Two-electron density-matrix bounds for chloramine (H₂NCl), (14e, 10o)

The model geometry is Cs, with these bond lengths in Å: N–Cl 1.75; each N–H 1.02. Angles: H1–N–H2 105°, H1–N–Cl 104°. H is the Coulomb Hamiltonian of 14 electrons in the 10 natural orbitals of a ¹A′ CASSCF/def2-SVP solution, with 6 inner orbitals (5 a′, 1 a″) kept full. This finite model is defined by its integrals in double precision, and its lower bounds say nothing about the continuum.

Orbitals (Cs labels; main atomic weights):
1 (a′), 2 (a″): Cl 3p
3 (a′): Cl 3s
4 (a′): on N; N 2s 58%, N 2p 30%
5 (a′): σ(N–H); N 2p 57%, H 1s 32%
6 (a″): σ(N–H); N 2p 60%, H 1s 38%
7 (a′): σ(N–Cl); Cl 3p 52%, N 2p 45%
8 (a′): σ*(N–Cl); Cl 3p 43%, N 2p 41%
9 (a″): σ*(N–H); H 1s 58%, N 2p 34%
10 (a′): σ*(N–H); H 1s 51%, N 2p 18%, non-valence 14%

The determinant Φ with occupations |2222222000⟩ lies at −514.8702 hartree. E is H's lowest singlet eigenvalue, in millihartree (mEh) from there, and −E will be called the correlation energy. How closely does each positivity condition bound E, and what does it forbid?

Energy bounds are rounded outwards (lower ones down, upper ones up). The gaps and percentages that follow come from the printed numbers, and are rounded down where marked ≥.

⟨H⟩ is linear in the one- and two-electron density matrices (the moments), so its minimum under conditions that every state obeys is a lower bound, here certified in interval arithmetic. The minimizing moments are called the optimum. With annihilators a, occupations n = a†a and their total N, ⟨B†B⟩ ≥ 0 for any linear combination B of monomials aa (D), a†a† (Q) or a†a (G). For aaa (T1) or a†aa (T2), the three-electron terms cancel in ⟨B†B + BB†⟩ ≥ 0. The moments are spin-invariant, and obey the sum rules ⟨X(N − 14)⟩ = ⟨XS_z⟩ = 0 for X = 1 or a†a. So the 14 electrons form 28 singlet and 63 triplet pairs, and the 6 holes 6 and 9. The 1,391 distinct moments fill blocks of these sizes.
operators | A′ | A″
D, Q, spin 0 | 34 | 21
D, Q, spin 1 | 24 | 21
G, spin 0 | 58 | 42
G, spin 1 | 58 | 42
T1, spin 1/2 | 175 | 155
T1, spin 3/2 | 56 | 64
T2, spin 1/2 | 532 | 468
T2, spin 3/2 | 231 | 219

H couples Φ by V = 170 mEh to a function with occupations |2222220200⟩ that lies Δ = 1161 above it, so those two alone reach about Δ/2 − √(V² + Δ²/4) = −24. Full CI (2,528 ¹A′ functions) gives a state Ψ with the leading weights |2222222000⟩ 0.956, |2222220200⟩ 0.016, |2222112011⟩ 0.0075, |2222202020⟩ 0.0047, |2222022002⟩ 0.0042, |2222211110⟩ 0.0034 and occupations 2.000, 2.000, 1.999, 1.997, 1.978, 1.976, 1.960, 0.044, 0.023, 0.023. Ψ proves E ≤ −85.549 and is numerically exact, so a lower bound's gap to that is its own slack. Among cheaper upper bounds, CISD (136 functions) gives −82.2, CISDT (604 functions) gives −82.7 and CISDTQ (1,528 functions) gives −85.493.

In the ladder, Pauli caps each spin orbital at one electron. An eigenvalue is the least value of a condition's mean square over B with coefficients of norm 1, and the last column has those below −10⁻⁵ of the next two conditions, at each optimum.
conditions | E ≥ | gap | gap over −E | seconds | eigenvalues
D | −19045 | 18959.451 | 22162% | 1 | Q −5.9, G −41
D+Pauli | −13529 | 13443.451 | 15714% | 0.9 | Q −1.0, G −12
DQ | −391 | 305.451 | 357% | 1.0 | G −0.84, T1 −0.17
DG | −110.3 | 24.751 | 29% | 1.5 | Q −0.056, T1 −0.046
DQG | −92.30 | 6.751 | 7.9% | 1.9 | T1 −0.0035, T2 −0.0052
DQG+T1 | −88.84 | 3.291 | 3.8% | 3.6 | T2 −0.0020
DQG+T2 | −85.777 | 0.228 | 0.27% | 38 | –
DQG+T1+T2 | −85.777 | 0.228 | 0.27% | 42 | –

D alone lets orbital 3 [Cl 3s] hold 5.77 electrons, and Pauli closes 29% of the D gap.

The D+Pauli optimum violates Q, for example on orbitals 2 [Cl 3p] and 3 [Cl 3s]. For B = a†₂↑a†₃↑, B†B = (1−n₂↑)(1−n₃↑) = 1 − n₂↑ − n₃↑ + n₂↑n₃↑ has the rounded mean 0.000 in Ψ, but −0.995 in that optimum. In all, Q closes 98% of the D+Pauli gap. Imposing this inequality alone gives E ≥ −13083, or 3.4% of the gain from Q. All of Q on these 2 orbitals gives E ≥ −12656, or 6.6% of that gain.

The DQ optimum violates G, for example on orbitals 5, 6 [σ(N–H)] and 9, 10 [σ*(N–H)]. Take B₁ = a†₉↑a₆↑, B₂ = a†₆↓a₉↓ and B₃ = a†₅↑a₁₀↑.
rounded mean of | Ψ | DQ
B₁†B₁ = n₆↑(1−n₉↑) = n₆↑ − n₆↑n₉↑ | 0.986 | 0.929
B₂†B₂ = (1−n₆↓)n₉↓ = n₉↓ − n₆↓n₉↓ | 0.010 | 0.069
B₃†B₃ = (1−n₅↑)n₁₀↑ = n₁₀↑ − n₅↑n₁₀↑ | 0.009 | 0.069
B₁†B₂ = a†₆↑a₉↑a†₆↓a₉↓ = a†₆↑a†₆↓a₉↓a₉↑ | −0.070 | −0.265
B₁†B₃ = a†₆↑a₉↑a†₅↑a₁₀↑ = −a†₅↑a†₆↑a₁₀↑a₉↑ | −0.020 | −0.252
B₂†B₃ = a†₉↓a₆↓a†₅↑a₁₀↑ = −a†₅↑a†₉↓a₁₀↑a₆↓ | 0.004 | 0.000
For B = B₁ + 2B₂ + 2B₃, the last column gives ⟨B†B⟩ = 0.929 + 4×0.069 + 4×0.069 − 4×0.265 − 4×0.252 + 8×0.000 = −0.587, against 0.734 in Ψ. In all, G closes 98% of the DQ gap. Imposing this 3×3 block alone gives E ≥ −371, or 6.7% of the gain from G. All of G on these 4 orbitals gives E ≥ −294, or 32% of that gain.

The DG optimum violates Q, for example on orbitals 7 [σ(N–Cl)] and 8 [σ*(N–Cl)]. For B = a†₇↑a†₈↑, B†B = (1−n₇↑)(1−n₈↑) = 1 − n₇↑ − n₈↑ + n₇↑n₈↑ has the rounded mean 0.000 in Ψ, but −0.009 in that optimum. In all, Q closes 73% of the DG gap. Imposing this inequality alone gives E ≥ −108.2, or 12% of the gain from Q. All of Q on these 2 orbitals gives E ≥ −107.9, or 13% of that gain.

The DQG optimum violates T1, for example on orbitals 6 [σ(N–H)] and 9, 10 [σ*(N–H)]. Take B₁ = a₁₀↓a₁₀↑a₉↑ and B₂ = a₉↑a₆↓a₆↑ (braces are anticommutators).
rounded mean of | Ψ | DQG
{B₁†, B₁} = n₉↑n₁₀↑n₁₀↓ + (1−n₉↑)(1−n₁₀↑)(1−n₁₀↓) = 1 − n₉↑ − n₁₀↑ − n₁₀↓ + n₉↑n₁₀↑ + n₉↑n₁₀↓ + n₁₀↑n₁₀↓ | 0.9752 | 0.9777
{B₂†, B₂} = n₆↑n₆↓n₉↑ + (1−n₆↑)(1−n₆↓)(1−n₉↑) | 0.0017 | 0.0004
{B₁†, B₂} = [n₉↑ + (1−n₉↑)]a†₁₀↑a†₁₀↓a₆↓a₆↑ = a†₁₀↑a†₁₀↓a₆↓a₆↑ | −0.0290 | −0.0366
In the last column the cross term's size exceeds the Cauchy–Schwarz limit √(0.9777×0.0004) = 0.0198. For B = B₁ + 18B₂, ⟨B†B + BB†⟩ = 0.9777 + 324×0.0004 − 36×0.0366 = −0.2103, against 0.4820 in Ψ. In all, T1 closes 51% of the DQG gap. Imposing this 2×2 block alone gives E ≥ −92.26, or 1.2% of the gain from T1. All of T1 on these 3 orbitals gives E ≥ −92.25, or 1.4% of that gain.

The DQG optimum violates T2, for example on orbitals 5 [σ(N–H)] and 9, 10 [σ*(N–H)]. Take B₁ = a†₁₀↓a₉↑a₅↑ and B₂ = a†₉↓a₁₀↑a₅↑.
rounded mean of | Ψ | DQG
{B₁†, B₁} = n₅↑n₉↑(1−n₁₀↓) + (1−n₅↑)(1−n₉↑)n₁₀↓ = n₁₀↓ + n₅↑n₉↑ − n₅↑n₁₀↓ − n₉↑n₁₀↓ | 0.0116 | 0.0119
{B₂†, B₂} = n₅↑(1−n₉↓)n₁₀↑ + (1−n₅↑)n₉↓(1−n₁₀↑) | 0.0018 | 0.0000
{B₁†, B₂} = −[n₅↑ + (1−n₅↑)]a†₉↑a†₉↓a₁₀↓a₁₀↑ = −a†₉↑a†₉↓a₁₀↓a₁₀↑ | −0.0035 | −0.0040
In the last column B₂ has a mean square of about zero, which by Cauchy–Schwarz leaves no room for such a cross term. For B = B₁ + 2B₂, ⟨B†B + BB†⟩ = 0.0119 + 4×0.0000 − 4×0.0040 = −0.0041, against 0.0048 in Ψ. In all, T2 closes 97% of the DQG gap. Imposing this 2×2 block alone gives E ≥ −92.24, or 0.9% of the gain from T2. All of T2 on these 3 orbitals gives E ≥ −92.22, or 1.2% of that gain.

The DQG+T1 optimum violates T2, for example on orbitals 7 [σ(N–Cl)], 8 [σ*(N–Cl)] and 9, 10 [σ*(N–H)]. Take B₁ = a†₁₀↓a₁₀↑a₈↑, B₂ = a†₉↓a₉↑a₈↑ and B₃ = a†₇↓a₈↑a₇↑.
rounded mean of | Ψ | DQG+T1
{B₁†, B₁} = n₈↑n₁₀↑(1−n₁₀↓) + (1−n₈↑)(1−n₁₀↑)n₁₀↓ = n₁₀↓ + n₈↑n₁₀↑ − n₈↑n₁₀↓ − n₁₀↑n₁₀↓ | 0.00493 | 0.00410
{B₂†, B₂} = n₈↑n₉↑(1−n₉↓) + (1−n₈↑)(1−n₉↑)n₉↓ | 0.00496 | 0.00377
{B₃†, B₃} = n₇↑(1−n₇↓)n₈↑ + (1−n₇↑)n₇↓(1−n₈↑) | 0.00073 | 0.00087
{B₁†, B₂} = [n₈↑ + (1−n₈↑)]a†₉↓a†₁₀↑a₁₀↓a₉↑ = a†₉↓a†₁₀↑a₁₀↓a₉↑ | −0.00311 | −0.00322
{B₁†, B₃} = −[n₈↑ + (1−n₈↑)]a†₇↓a†₁₀↑a₁₀↓a₇↑ = −a†₇↓a†₁₀↑a₁₀↓a₇↑ | −0.00047 | −0.00094
{B₂†, B₃} = −[n₈↑ + (1−n₈↑)]a†₇↓a†₉↑a₉↓a₇↑ = −a†₇↓a†₉↑a₉↓a₇↑ | −0.00052 | −0.00104
For B = B₁ + B₂ + B₃, the last column gives ⟨B†B + BB†⟩ = 0.00410 + 0.00377 + 0.00087 − 2×0.00322 − 2×0.00094 − 2×0.00104 = −0.00166, against 0.00242 in Ψ. In all, T2 closes 93% of the DQG+T1 gap. Imposing this 3×3 block alone gives E ≥ −88.77, or 2.3% of the gain from T2. All of T2 on these 4 orbitals gives E ≥ −88.72, or 3.9% of that gain.

The optima's moments, here and above, are uncertified. In this selection, n with no arrow counts both spins, and S is an orbital's spin.
rounded mean of | Ψ | DQG+T1+T2 | DQG+T1 | DQG | DQ
n₁ | 2.000 | 2.000 | 1.999 | 2.000 | 1.999
n₂ | 2.000 | 2.000 | 1.999 | 1.999 | 1.995
n₃ | 1.999 | 1.999 | 1.999 | 1.999 | 1.998
n₄ | 1.997 | 1.997 | 1.996 | 1.994 | 1.994
n₅ | 1.978 | 1.978 | 1.976 | 1.976 | 1.861
n₆ | 1.976 | 1.976 | 1.975 | 1.974 | 1.860
n₇ | 1.960 | 1.960 | 1.958 | 1.957 | 1.859
n₈ | 0.044 | 0.044 | 0.047 | 0.050 | 0.153
n₉ | 0.023 | 0.024 | 0.025 | 0.026 | 0.140
n₁₀ | 0.023 | 0.023 | 0.025 | 0.025 | 0.140
a†₈↑a†₈↓a₇↓a₇↑ | −0.126 | −0.126 | −0.128 | −0.133 | −0.248
a†₉↑a†₉↓a₆↓a₆↑ | −0.070 | −0.070 | −0.073 | −0.072 | −0.265
a†₁₀↑a†₁₀↓a₅↓a₅↑ | −0.066 | −0.067 | −0.069 | −0.071 | −0.247
S₆·S₉ | −0.005 | −0.005 | −0.005 | −0.005 | 0.000
S₅·S₁₀ | −0.005 | −0.005 | −0.005 | −0.005 | 0.000

So −85.777 ≤ E ≤ −85.549. CISD provably holds at least 82.2/92.30 ≥ 89.0% of the correlation energy by DQG, and 82.2/85.777 ≥ 95.8% by DQG+T1+T2.